A lower bound from overlapping impurity models for a 16-site piece of the square lattice in the Hubbard model

The sites, with one orbital each, lie on a square grid:

 1   2
 3   4   5   6   7   8
         9  10  11  12
        13  14
        15  16

The 21 nearest-neighbour bonds are 1–2, 3–4–5–6–7–8, 9–10–11–12, 13–14, 15–16, 1–3, 2–4, 5–9, 6–10, 7–11, 8–12, 9–13, 10–14, 13–15 and 14–16. The Hamiltonian is H = −Σ tᵢⱼhᵢⱼ + U Σ nᵢ↑nᵢ↓, where hᵢⱼ = Σσ (c†ᵢσ cⱼσ + h.c.) hops along a bond. The hopping tᵢⱼ is 0.5 on 8–12 and 15–16, and 1 on the other bonds, with U = 6.

We bound E₀, the lowest energy of this finite lattice model with 16 electrons, by writing H as small impurity models plus free electrons.

Bounds are rounded outwards (lower ones down, upper ones up). Gaps and their percentages come from the printed numbers.

The one-electron levels are ±2.868, ±2.138, ±1.965, ±1.330, ±0.760, ±0.623, ±0.323 and 0 (twice), so 16 free electrons leave an open shell, with two in the two orbitals at 0. The best determinant found, which breaks spin symmetry with |n↑ − n↓| up to 0.94, gives −6.048 and a matrix-product state of bond dimension 320 gives E₀ ≤ −7.292. The difference, 1.244, serves as the correlation energy.

Let P be the spin-summed density matrix of free electrons at a temperature τ. For τ = 2, the best of seven tried for single sites, the chemical potential is 0.00 and the occupations, each rounded from its full value, are 1.62, 1.49, 1.46, 1.32, 1.19, 1.15, 1.08, 1.00 (×2), 0.92, 0.85, 0.81, 0.68, 0.54, 0.51 and 0.38. In P, site i is tied to just one other orbital, its bath fᵢ ∝ Σ Pᵢⱼcⱼ over j ≠ i. Since 6n↑n↓ = 3(n − 1)² + 3(n − 1), we take from H, for each site, the two-orbital piece 3(nᵢ − 1)² − vΣσ(c†ᵢσfᵢσ + h.c.), with fᵢ normalized. What remains has no interaction, and the lowest energies of all the parts add up to a lower bound, although the fᵢ overlap. A piece's lowest energy is 1.5 − √(2.25 + 4v²). Below, fᵢ is row i of 100P, rounded and without its smallest entries, for the first of the equivalent sites; v is tuned; and the slack is the piece's mean in the symmetry-averaged trial state less its bound.

sites | fᵢ ∝ | v | energy ≥ | slack
1 | 23c₂ + 23c₃ | 0.68 | −0.5248 | 0.141
2, 3 | 23c₁ + 23c₄ | 0.73 | −0.5933 | 0.180
4 | 23c₂ + 23c₃ + 23c₅ | 0.83 | −0.7374 | 0.222
5 | 23c₄ + 22c₆ + 22c₉ | 0.87 | −0.7974 | 0.249
6, 9 | 22c₅ + 22c₇ + 22c₁₀ | 0.87 | −0.7974 | 0.274
7, 13 | 23c₈ + 22c₆ + 22c₁₁ | 0.87 | −0.7974 | 0.227
8, 15 | 23c₇ + 12c₁₂ | 0.54 | −0.3484 | 0.103
10 | 22c₆ + 22c₉ + 22c₁₁ + 22c₁₄ | 0.99 | −0.9841 | 0.328
11, 14 | 23c₁₂ + 22c₇ + 22c₁₀ | 0.88 | −0.8125 | 0.237
12, 16 | 23c₁₁ + 12c₈ | 0.54 | −0.3484 | 0.100

The 16 pieces add up to at least −10.4385. H's one-body matrix less theirs has eigenvalues e = ±0.0103, ±0.0084, ±0.0072, ±0.0039, ±0.0032, ±0.0016, ±0.0004 and 0 (twice), and the remainder is Σ e(n − 1) over those orbitals. With 16 electrons Σ e(n − 1) is at least −0.070, so E₀ ≥ −0.07 − 10.4385 = −10.5085. The 16 pieces' slacks add up to 3.182, which is 99% of the 3.2165 between this and the upper bound.

With P unrounded, τ sets how far the baths reach. A piece can also be a bond with its baths (orthogonalized to it and each other), any one-body terms and tuned shares of U. Each bound is found and verified in about 0.1 s for sites and 0.7 s for bonds, and gaps are shares of the correlation energy.

τ | neighbours' share of Σ Pᵢⱼ², i ≠ j | E₀ ≥ from 16 sites | gap | E₀ ≥ from 21 bonds | gap
0.1 | 82% | −13.158 | 472% | −10.359 | 247%
0.2 | 86% | −12.712 | 436% | −10.221 | 235%
0.3 | 89% | −12.190 | 394% | −9.998 | 218%
0.5 | 94% | −11.341 | 325% | −9.450 | 173%
0.7 | 97% | −10.846 | 286% | −8.999 | 137%
1 | 99% | −10.522 | 260% | −8.581 | 104%
2 | 99.8% | −10.406 | 250% | −8.395 | 89%

Without baths, the bounds and gaps are −20.016 (1023%) for sites, −16.136 (711%) for bonds, −12.367 (408%) for triples and −9.489 (177%) for connected sets of four. At best, −8.395 ≤ E₀ ≤ −7.292. At other U, the best of those temperatures give:

U | best determinant | E₀ ≤ | τ | E₀ ≥ from sites | gap | τ | E₀ ≥ from bonds | gap
4 | −8.400 | −9.639 | 0.7 | −12.714 | 248% | 1 | −10.821 | 95%
8 | −4.675 | −5.802 | 2 | −8.611 | 249% | 2 | −6.663 | 76%